Spectral gap of a quantum graph with 14 vertices and 15 wires

The wires are AB, BC, BE, CD, CI, EF, GH, GM, HI, HJ, HK, IN of length 1; BD, DG, EL of length 2. The Hamiltonian is −d²/dx², with ψ continuous and outgoing slopes that add up to zero at each vertex, so λ₁ = 0. Bound the gap λ₂. Which wire's length matters most?

Bounds are rounded outwards (lower ones down, upper ones up). Percentages and ratios come from the printed bounds.

Cutting AB, BE, EF, EL, GM, HJ, HK or IN disconnects the graph, so rearrangement compares it only with an interval of the same length 18 (Nicaise): λ₂ ≥ π²/324 ≥ 0.0304.

From above, take ψ linear on each wire, with A = 4, B = 4, C = 0, D = −1, E = 9, F = 9, G = −6, H = −6, I = −4, J = −7, K = −7, L = 12, M = −6, N = −4.

wire | ℓ | ∫ψ′² | ∫ψ | ∫ψ²
AB | 1 | 0 | 4 | 16
BC | 1 | 16 | 2 | 16/3
BD | 2 | 25/2 | 3 | 26/3
BE | 1 | 25 | 13/2 | 133/3
CD | 1 | 1 | −1/2 | 1/3
CI | 1 | 16 | −2 | 16/3
DG | 2 | 25/2 | −7 | 86/3
EF | 1 | 0 | 9 | 81
EL | 2 | 9/2 | 21 | 222
GH | 1 | 0 | −6 | 36
GM | 1 | 0 | −6 | 36
HI | 1 | 4 | −5 | 76/3
HJ | 1 | 1 | −13/2 | 127/3
HK | 1 | 1 | −13/2 | 127/3
IN | 1 | 0 | −4 | 16
all | 18 | 187/2 | 2 | 1829/3

With its mean removed, λ₂ ≤ (187/2)/(1829/3 − 2²/18) = 1683/10970 ≤ 0.1535.

On all such functions, ∫ψ′² − 0.147∫ψ² has the diagonal (0.951, 3.255, 2.853, 1.755, 2.304, 0.951, 2.304, 3.804, 2.853, 0.951, 0.951, 0.402, 0.951, 0.951) and the off-diagonals −1.0245 for ℓ = 1 and −0.549 for ℓ = 2. Of its pivots 0.951, 2.15, 2.37, 0.916, 1.41, 0.208, 1.65, 3.17, −0.088, 3.54, 1.65, 0.863, 0.180, 0.081, one is negative, so these functions' gap exceeds 0.147. The rest of a general ψ vanishes at the vertices, adds its energy without a cross term, and costs at least π²/4. By Cauchy–Schwarz, 1/λ₂ ≤ 1/0.147 + 4/π², so λ₂ ≥ 0.1387. Dividing the wires into equal elements, the same two arguments give:

length | nodes | lower | upper | width/upper | time
1 | 17 | 0.1452 | 0.1475 | 1.6% | 1 ms
1/2 | 35 | 0.14558 | 0.14613 | 0.38% | 2 ms
1/4 | 71 | 0.14565 | 0.14580 | 0.10% | 3 ms
1/8 | 143 | 0.145675 | 0.145710 | 0.024% | 10 ms

On a wire of length ℓ, a solution of energy k² is fixed by its end values, which allows an exact count. The number of levels below k² is Σ⌊kℓ/π⌋ plus the number of negative Gaussian pivots of the vertex matrix with diagonal Σ cot kℓ and off-diagonals −1/sin kℓ.

Here every kℓ is below π, so only the pivots count.

k | pivots, A to N | count
0.38168 | 2.49, 5.63, 6.19, 2.37, 3.67, 0.527, 4.22, 8.26, −0.727, 4.22, 3.51, 2.12, 0.432, 0.00021 | 1
0.38169 | 2.49, 5.63, 6.19, 2.37, 3.67, 0.527, 4.22, 8.26, −0.728, 4.22, 3.51, 2.12, 0.432, −0.00048 | 2

The count alone gives 0.1456796 ≤ λ₂ ≤ 0.1456873, and its lower bound is 4.8 times the first one.

Shortening a wire cannot lower λ₂. Here each in turn loses a length of 1/2.

wire | trial ψ at its vertices | new λ₂ ≥ | new λ₂ ≤ | change of midpoint
BD | 4, −1 | 0.15107 | 0.15108 | +3.7%
BE | 4, 9 | 0.17173 | 0.17174 | +18%
DG | −1, −6 | 0.15264 | 0.15265 | +4.8%
BC | 4, 0 | 0.16280 | 0.16282 | +12%
CI | 0, −4 | 0.15707 | 0.15708 | +7.8%
EL | 9, 12 | 0.16247 | 0.16248 | +12%
HI | −6, −4 | 0.15369 | 0.15370 | +5.5%
CD | 0, −1 | 0.14597 | 0.14598 | +0.20%
HJ | −6, −7 | 0.15089 | 0.15090 | +3.6%
HK | −6, −7 | 0.15089 | 0.15090 | +3.6%
AB | 4, 4 | 0.14736 | 0.14737 | +1.2%
EF | 9, 9 | 0.15581 | 0.15582 | +7.0%
GH | −6, −6 | 0.15045 | 0.15046 | +3.3%
GM | −6, −6 | 0.15008 | 0.15009 | +3.0%
IN | −4, −4 | 0.14767 | 0.14768 | +1.4%

Among these, the largest rise is 18%, for BE.